39 electrons in a three-dimensional parabolic dot

N = 39 electrons have H = Σ½(pᵢ² + rᵢ²) + ΣV(rᵢⱼ) on ℝ³, in oscillator units, with V = 2/r for each of 741 pair distances r. This is Hooke's atom with ω = 1/4 in atomic units. E is the ground-state energy.

Bounds are rounded outwards (lower ones down, upper ones up), and the constants in the tangent and Onsager bounds in the safe direction. Gaps come from the printed numbers.

Filling shells gives 2 × 1.5 + 6 × 2.5 + 12 × 3.5 + 19 × 4.5 = 145.5 for V = 0, of which 144 is internal. Keeping fractions x of the internal kinetic energy and y of the trap leaves 144√(xy).

Tangent: convexity in r² gives 1/r ≥ 3/(2 × 4.5) − r²/(2 × 4.5³). Over 741 pairs that uses 39 × 2/4.5³ ≤ 0.855968 of the trap, so E ≥ 1.5 + 144√0.144032 + 2223/4.5, at least 550.15.

Pairs: give them 0.4 of the kinetic energy and 0.92 of the trap, as 0.8p²/39 + 0.92r²/78 + 2/r each. Its levels are certified to be at least 0.7100 if even and 0.7122 if odd, and the Young diagram [2¹⁹,1] allows the most even pairs, (741 − 342)/2 = 199.5. So E ≥ 1.5 + 144√(0.6 × 0.08) + 199.5 × 0.7100 + 541.5 × 0.7122 ≥ 560.35. Giving them everything, as Hall and Post do, yields 558.18.

Onsager: centre a countercharge 39 on the centre of mass, ρ = 0, filling a ball of radius 4.45. Its potential is at least 58.5(1 − ρ²/59.4075)/4.45, and its self-energy is 912.6/4.45. Spreading each electron in a ball of radius 4.45/∛39 costs at most 0.9∛39/4.45. As field energy is positive, ΣV + 0.885146 × ½Σρᵢ² ≥ 2 × (307.6179 − 26.7487) up to rounding, so E ≥ 1.5 + 144√0.114854 + 561.7384, at least 612.04.

From above, average the C(20, 19) determinants of least quanta at internal frequency Ω. By relative quanta q, with 1/r in units of √(Ω/2π):
q | pairs | ⟨1/r⟩ | product
0 | 1695/32 | 2 | 105.938
1 | 7947/32 | 4/3 | 331.125
2 | 1431/16 | 7/6 | 104.344
3 | 3525/16 | 1 | 220.313
4 | 1575/32 | 11/12 | 45.117
5 | 2331/32 | 5/6 | 60.703
6 | 63/8 | 25/32 | 6.152
The sum is 873.692, so the energy is 1.5 + 72(Ω + 1/Ω) + 697.105√Ω, and Ω = 0.32 gives E ≤ 643.89.

Relative to the shift 643.89 − 145.5, the gaps are 19% for the tangent, 17% for pairs and 6.4% for Onsager, so 612.04 ≤ E ≤ 643.89.

For other N:
N | free | tangent point | tangent bound | radius | Onsager | Ω | upper
19 | 56.5 | 3.65 | 167.75 | 3.6 | 180.34 | 0.41 | 193.89
38 | 141 | 4.45 | 527.17 | 4.4 | 585.76 | 0.33 | 616.78
40 | 150 | 4.55 | 573.43 | 4.5 | 638.66 | 0.32 | 671.39
78 | 367 | 5.55 | 1732.84 | 5.5 | 1974.82 | 0.26 | 2047.94